Lower bounds from spin-reflection positivity for an acyclic C₁₃H₁₅ radical in the Pariser–Parr–Pople model

The molecule is C₁₃H₁₅, with the SMILES [CH2]C(=CC=CC=CC=C)C(=C)C=C. Its 13 carbons, numbered in that order, have one π orbital each, and the 12 bonds are 1–2–…–9, 10–11, 12–13, 2–10 and 10–12. The Hamiltonian is H = −t Σ hᵢⱼ + U Σ nᵢ↑nᵢ↓ + Σ Vᵢⱼ(nᵢ − 1)(nⱼ − 1), where hᵢⱼ = Σσ (c†ᵢσ cⱼσ + h.c.) hops along a bond. Here t = 2.4 eV and U = 11.26 eV. The geometry is idealized as flat, with bonds of 1.4 Å and 120° angles; 10–2–3–4, 1–2–10–11, 2–3–4–5, 3–4–5–6, 4–5–6–7, 5–6–7–8, 6–7–8–9 and 2–10–12–13 are trans. The last sum has each pair of atoms once. At r Å apart, Vᵢⱼ is Ohno's form U/√(1 + (Ur/14.4)²) rounded to 0.01 eV, which at the shortest distances gives 7.59 eV at 1.40 Å, 5.25 eV at 2.425 Å and 4.68 eV at 2.80 Å.

E(M) is the lowest energy of this finite lattice model with 13 π electrons and Sᶻ = M, that is, with total spin at least M. We certify these energies and the spin gap.

Bounds are rounded outwards (lower ones down, upper ones up), unless marked ≈. Differences and percentages come from the printed numbers.

Atoms 1, 3, 5, 7, 9, 10 and 13 form one sublattice, against six in the other, and we start from half the difference, M = 1/2. Exchange particles and holes for the down spins, with a sign on one sublattice. A state becomes a 1716×1716 matrix W, indexed by the occupations a of seven up electrons and b of seven down holes. H acts as L(W) = TW + WT + D∘W, where T is the spinless hopping, ∘ multiplies entries, and D(a, b) = ½Σᵢⱼ Vᵢⱼ(aᵢ − bᵢ)(aⱼ − bⱼ) with Vᵢᵢ = 11.26 eV. Moving one electron from atom 1 to 2 costs D = 11.26 − 7.59 = 3.67 eV. The matrix V has no eigenvalue below 1.79 eV, so the cross term −a·Vb is minus a Gram matrix.

Replacing a Hermitian W by |W| can't raise that term and changes no other, so some lowest state has W₀ ⪰ 0 (Lieb). If W ≻ 0 and L(W) ⪰ eW, then E(1/2) tr(W₀W) = tr(W₀L(W)) ≥ e tr(W₀W). This matrix form of Barta's bound needs only 1716×1716 factorizations for 2,944,656 amplitudes. The Hückel levels are ±5.099, ±4.377, ±3.523, ±2.707, ±1.659, ±1.210 and 0 eV. W = 1 has L(W) = 2T, so the lowest seven give e ≈ 2×(−18.575) = −37.150 eV. The best determinant found gives −24.29833 eV and a converged Lanczos vector −26.11151 eV. Errors below are measured from the latter, as shares of the correlation energy between the two, 1.81318 eV.

The matrix exp(−βT) is a projected spin-density-wave state, and multiplying its entries by exp(−gD), a Jastrow factor, keeps it positive (β and g are in 1/eV). With tr W² = 1 and δ = 10⁻⁷ added to the diagonal, the largest e and the Rayleigh quotient bracket E(1/2) (a dash is below −100):

β | g = 0 | g = 0.05 | g = 0.07
0.5 | [–, −24.5] | [−30.1, −24.9] | [−27.3, −24.7]
1 | [–, −24.0] | [−59, −25.49] | [−44, −25.75]
3 | [–, −23.3] | [−99, −25.16] | [−80, −25.54]

The best lower bound here, at β = 0.5 and g = 0.07, errs by 66%, and the best upper bound, at β = 1 and g = 0.07, by 20%. The latter state's own lower bound is worse than that of W = 1. Lanczos vectors grown from W = 1 needn't be positive, so δ is tuned for their lower bounds.

steps | least eigenvalue of W | δ | E(1/2) ≥ | error | E(1/2) ≤ | error
8 | −0.01 | 0.03 | −27.86 | 96% | −25.123 | 55%
16 | −0.01 | 0.1 | −32.67 | 362% | −26.088 | 1.3%
32 | −2×10⁻⁵ | 10⁻⁴ | −27.11 | 55% | −26.11150 | 0.00055%

After 131 Lanczos steps, W's eigenvalues begin 0.879, 0.232, 0.200, 0.170 and 0.144, and 175 of the 1716 are below 10⁻⁷. With δ = 10⁻⁹ it proves −26.11153 ≤ E(1/2) ≤ −26.11151 eV, in 73 s. Other sectors go the same way.

M | size of W | free electrons | E(M) ≥ | E(M) ≤ | E(M) − E(M − 1)
1/2 | 1716 | −37.150 | −26.1116 | −26.1115 | –
3/2 | 1287 | −34.730 | −24.2318 | −24.2317 | [1.8797, 1.8799]
5/2 | 715 | −31.412 | −21.8057 | −21.8056 | [2.4260, 2.4262]
7/2 | 286 | −25.998 | −17.8478 | −17.8477 | [3.9578, 3.9580]
9/2 | 78 | −18.952 | −12.8837 | −12.8836 | [4.9640, 4.9642]
11/2 | 13 | −10.198 | −7.0179 | −7.0178 | [5.8657, 5.8659]
13/2 | 1 | 0.000 | 0.0000 | 0.0000 | [7.0178, 7.0179]

So the ground state is a doublet, and the lowest state of higher spin is 1.8797 to 1.8799 eV above it, against 2.420 eV for free electrons.